The 3pσ level of NB¹¹⁺ at R = 0.4 bohr

An electron in ℝ³ has H = −½Δ − 7/r_A − 5/r_B in atomic units, with A and B fixed 0.4 apart. In ξ = (r_A+r_B)/0.4 and η = (r_B−r_A)/0.4, 3pσ has axial angular momentum m = 0, one node in ξ and one node in η. We enclose the 3pσ eigenvalue E.

Bounds are rounded outwards (lower ones down, upper ones up). Gaps and percentages come from the printed numbers, unless stated otherwise.

At R = 0 the level is the 3p state of charge 12, at −8. 2sσ and 3pσ never cross, so at large R they end at −49/8 (n = 2 on A) and −25/8 (n = 2 on B), 3pσ with parabolic numbers n₁ = 1, n₂ = 0.

With E = −(25/2)p², 2r_Ar_B(H−E) splits into
X = −∂(ξ²−1)∂ + p²(ξ²−1) − 4.8ξ on ξ > 1 and Y = −∂(1−η²)∂ + p²(1−η²) − 0.8η on |η| < 1.
Let α be X's second eigenvalue, and β Y's second. Both grow with p, and they cancel at the p of 3pσ. So any p and λ with α ≥ λ ≥ −β prove E ≥ −(25/2)p², and the reverse inequalities prove the reverse.

For a lower bound take p = 0.855 and λ = −2.35, and put ν = 4.8/2p = 160/57 and x = 1.71(ξ−1). Expand in Laguerre functions, f = e^(−x/2) Σ cₖLₖ(x). X is the diagonal 3.42(k+1/2) − ν(ν−1) − 4.8, plus D†D with D = x d/dx + x/2 − 103/57. D†D is a sum of squares that link neighbouring k. Dropping the squares that reach k ≥ 3 can only lower X + 2.35. It leaves a diagonal tail ≥ 4.44 and this form, exact in the proof and rounded here:
−5.812c₀² − 2.392c₁² + 1.028c₂² + (1.807c₀ + c₁)² + (0.8070c₁ + 2c₂)².
Gaussian elimination, here and below on the exact form, gives the pivots −2.55 (c₀), 0.541 (c₁), 0.212 (c₂). Each negative one counts an eigenvalue under λ, and with one negative pivot, α ≥ −2.35.

On series Σ (2l+1)uₗPₗ(η) of Legendre polynomials, Y − 2.35 has the form Σ [(2l+1)(l²+l−3.15)uₗ² + 0.8(l+1)(uₗ−uₗ₊₁)² + 0.731025(l+1)(l+2)(uₗ−uₗ₊₂)²/(2l+3)]. Dropping the squares that reach l ≥ 5 leaves a tail ≥ 26.85 and this symmetric 5×5 band matrix:
l | diagonal | to l+1 | to l+2 | pivot
0 | −1.863 | −0.8 | −0.4874 | −1.86
1 | −0.1728 | −1.6 | −0.8772 | 0.171
2 | 19.99 | −2.4 | −1.253 | 8.80
3 | 68.43 | −3.2 | – | 53.6
4 | 156.1 | – | – | 156
With one negative pivot, β ≥ 2.35 and E ≥ −(25/2)(0.855)² ≥ −9.14.

For an upper bound keep every square, but set the coefficients with k ≥ 3 or l ≥ 5 to zero, which can only raise α and β. At p = 0.85, λ = −2.38 and ν = 48/17, X + 2.38 gives
−5.869c₀² − 2.469c₁² + 0.9312c₂² + (1.824c₀ + c₁)² + (0.8235c₁ + 2c₂)² + (−0.1765c₂)²,
with pivots −2.54 (c₀), 0.517 (c₁), −0.287 (c₂), so α < −2.38. Y − 2.38 gives Σ [(2l+1)(l²+l−3.18)uₗ² + 0.8(l+1)(uₗ−uₗ₊₁)² + 0.7225(l+1)(l+2)(uₗ−uₗ₊₂)²/(2l+3)]:
l | diagonal | to l+1 | to l+2 | pivot
0 | −1.898 | −0.8 | −0.4817 | −1.90
1 | −0.273 | −1.6 | −0.867 | 0.0641
2 | 19.82 | −2.4 | −1.239 | −10.5
3 | 69.81 | −3.2 | – | 101
4 | 161.8 | – | – | 162
With 2 negative pivots, β < 2.38 and E < −9.03.

Keeping N Laguerre and L Legendre terms, and tuning p, gives these bounds on E. The spreads are the distances between the two bounds on α, and on β, at the true p.
N | L | α spread | β spread | lower | upper | gap/(−E) | time
0 | 0 | – | – | −14.3 | none | – | 6 ms
3 | 3 | 0.002 | 0.3 | −9.54 | −9.07 | 5.2% | 10 ms
3 | 5 | 0.002 | 0.0001 | −9.0872 | −9.0834 | 0.042% | 8 ms
4 | 5 | 0.0001 | 0.0001 | −9.08598 | −9.08557 | 0.0045% | 8 ms
5 | 7 | 2×10⁻⁵ | 6×10⁻⁹ | −9.085720 | −9.085694 | 0.00029% | 7 ms
6 | 7 | 3×10⁻⁶ | 6×10⁻⁹ | −9.0857110 | −9.0857068 | 4.6×10⁻⁵% | 7 ms
8 | 7 | 1×10⁻⁷ | 6×10⁻⁹ | −9.08570924 | −9.08570905 | 2.1×10⁻⁶% | 7 ms
The first row, with no squares, solves 6p + 2.4/p − 5.76/p² = 3.6. With long cuts but one whole group of squares omitted, the bound is −12.1 without D†D (33% too low), −10.6 without 0.8(1−η) (17% too low) and −9.61 without p²(1−η²) (5.8% too low).

Uncertified, the eigenfunctions of X and Y for 3pσ have ⟨ξ⟩ = 2.414, ⟨ξ²⟩ = 8.603, ⟨η⟩ = −0.184 and ⟨η²⟩ = 0.581. So ⟨1/r_A⟩ = 5(2.414 − 0.184)/(8.603 − 0.581) = 1.39, ⟨1/r_B⟩ = 5(2.414 + 0.184)/(8.603 − 0.581) = 1.62. Their unrounded values give ⟨−½Δ⟩ = 8.74 and, by the virial theorem, dE/dR = 0.87.

Changing B's charge at R = 0.4, cuts that reach a gap of 0.01% before rounding give:
Z_B | p | N | L | E
0 | 0.47 | 3 | 5 | [−2.7224, −2.7222]
1.25 | 0.56 | 4 | 5 | [−3.9429, −3.9427]
2.5 | 0.66 | 4 | 5 | [−5.4241, −5.4237]
3.75 | 0.76 | 4 | 5 | [−7.1497, −7.1493]
5 | 0.85 | 4 | 5 | [−9.0860, −9.0855]
6.25 | 0.95 | 4 | 5 | [−11.174, −11.173]